The three lowest ³P° levels of Ar¹⁴⁺, by Lehmann's method

Ar¹⁴⁺ has four electrons around a clamped point nucleus of charge Z = 18. In the continuum, H = Σᵢ(pᵢ²/2 − 18/rᵢ) + Σᵢ<ⱼ 1/rᵢⱼ hartree. The sector ³P° has spin 1, L = 1 and odd parity, with multiplets at E₁ ≤ E₂ ≤ …. Enclose E₁, E₂ and E₃.

Bounds and ranges are rounded outwards (lower ends down, upper ends up), with c and η rounded up. Gaps and the last table's ranges come from the printed numbers.

For a large nuclear charge Z, first-order perturbation theory gives:
order as Z → ∞ | configuration | energy | at Z = 18
1 | 1s²2s2p | −(5/4)Z² + 1.6241Z | −375.77
2 | 98.4% 1s²2s3p, 1.2% 1s²2p3d and 0.4% 1s²2p3s | −(85/72)Z² + 1.3217Z | −358.71
3 | 98.4% 1s²2p3s, 1.3% 1s²2p3d and 0.3% 1s²2s3p | −(85/72)Z² + 1.3699Z | −357.84
4 | 97.6% 1s²2p3d, 1.3% 1s²2s3p and 1.1% 1s²2p3s | −(85/72)Z² + 1.4228Z | −356.89

Lehmann's method needs a proved count of the ³P° levels below some ρ. Bazley's inequality 1/r₁₂ ≥ P(P r₁₂ P)⁻¹P gives solvable Hamiltonians below H, where P projects on pairs from a set of hydrogenic and compact Slater-type orbitals. All omitted orbitals of each l are lowered to the first of them (marked ≥) and feel no repulsion, so the lowest state that uses one is infinitely degenerate, and caps every bound.
orbitals | states | cap (core + omitted orbitals) | E₁ ≥ | E₂ ≥ | E₃ ≥ | E₄ ≥
no repulsion | – | – | −405 | −382.5 | −382.5 | −382.5
1s–3s, 2p–3p, 3d | 124 | ²S + ≥4p at −360.002 | −381.208 | −363.502 | −362.736 | −361.835
1s–3s, 2p–4p, 3d–4d + 5 compact | 4260 | ²P° + ≥4s at −356.174 | −377.792 | −360.396 | −359.759 | −358.902
1s–3s, 2p–4p, 3d–4d + 9 compact | 13308 | ²P° + ≥4s at −355.893 | −377.378 | −360.080 | −359.397 | −358.597
1s–3s, 2p–4p, 3d–4d + 14 compact | 36385 | ²P° + ≥4s at −355.765 | −377.150 | −359.881 | −359.147 | −358.433

From above, 500 Gaussians exp(−Σ aᵢⱼ rᵢ·rⱼ) times one component of a vector u, with u linear in the rᵢ, projected on ³P°, give E₁ ≤ −376.7844, E₂ ≤ −359.477 and E₃ ≤ −358.673. E₁ and E₂ are at least 16 apart; E₂ and E₃ are at least 0.33 apart; E₃ and E₄ are at least 0.24 apart. So exactly three levels lie below ρ = −358.433.

If (H − x)(H − ρ)/(H + c) is negative on a j-dimensional trial space, with H + c > 0, at least j levels lie between x and ρ. For normalized Ritz vectors ψᵢ with values Uᵢ, the inverse is needed only on Rᵢ = (H − Uᵢ)ψᵢ, and only from above (Goerisch). Split H into kinetic and potential energy, T + V. In this sector H ≥ −377.15, so a dilation gives 0.82T + V ≥ −377.15/0.82. Hence H + c ≥ 0.18(T + 40) for c = 468 ≥ 0.18 × 40 + 377.15/0.82. Heat kernels then give a matrix η ≥ ⟨Rᵢ,(T + 40)⁻¹Rⱼ⟩. As (ρ + c)/0.18 ≤ 609, level i loses about 609ηᵢᵢ/(ρ − Uᵢ) while that is well below the spacings. Otherwise a higher vector's loss can drag down the levels beneath it. The proved bounds solve the whole 3×3 problem, in ball arithmetic.
25 Gaussians (5.8 s): U = −376.226, −358.910, −357.791. The last isn't below ρ, so this count gives no lower bound.
70 Gaussians (22 s):
  U₁ = −376.721, ‖R₁‖² = 8590, η₁₁ = 0.0523, proved E₁ ≥ −432.0
  U₂ = −359.391, ‖R₂‖² = 8360, η₂₂ = 0.0550, proved E₂ ≥ −386.0
  U₃ = −358.594, ‖R₃‖² = 8520, η₃₃ = 0.0592, proved E₃ ≥ −378.2
200 Gaussians (120 s):
  U₁ = −376.778, ‖R₁‖² = 3240, η₁₁ = 0.00562, proved E₁ ≥ −377.130
  U₂ = −359.468, ‖R₂‖² = 3070, η₂₂ = 0.00738, proved E₂ ≥ −376.8
  U₃ = −358.663, ‖R₃‖² = 3300, η₃₃ = 0.00826, proved E₃ ≥ −363.62
500 Gaussians (730 s):
  U₁ = −376.7844, ‖R₁‖² = 1050, η₁₁ = 6.55×10⁻⁴, proved E₁ ≥ −376.8063
  U₂ = −359.477, ‖R₂‖² = 1060, η₂₂ = 9.50×10⁻⁴, proved E₂ ≥ −361.49
  U₃ = −358.673, ‖R₃‖² = 1070, η₃₃ = 0.00114, proved E₃ ≥ −360.02

Lower bounds with 500 Gaussians, and gaps relative to binding energies of about 30.3, 13.0 and 12.2:
method | E₁ | E₂ | E₃
comparison Hamiltonian | −377.150 (1.2%) | −359.881 (3.1%) | −359.147 (3.9%)
Lehmann without the weight 1/(H + c) | −4803 (15000%) | −1377 (7800%) | −433.8 (616%)
one vector, ρ = the next comparison level | −376.8077 (0.077%) | −361.19 (13%) | −361.48 (23%)
one vector, ρ = the bound just proved for the level above | no bound | no bound | −361.48 (23%)
all three vectors together | −376.8063 (0.072%) | −361.49 (15%) | −360.02 (11%)
For E₁, moving ρ from −359.881 to −358.433 by including the higher vectors narrows the gap by a factor of 1.1.

The ³P° continuum starts at the lowest ²S level of Ar¹⁵⁺, which a separate calculation puts in [−346.500, −346.498]. The best enclosures follow, with each binding energy also written as 112.5/ν². The last two columns are the trial states', and uncertified.
i | Eᵢ | Eᵢ − E₁ | binding | ν | ⟨Σrᵢ⟩ | repulsion
1 | [−376.8063, −376.7844] | 0 | [30.284, 30.309] | [1.92659, 1.92740] | 0.848 | 27.19
2 | [−359.881, −359.477] | [16.90, 17.33] | [12.97, 13.39] | [2.898, 2.946] | 1.33 | 22.25
3 | [−359.147, −358.673] | [17.63, 18.14] | [12.17, 12.65] | [2.982, 3.041] | 1.32 | 22.98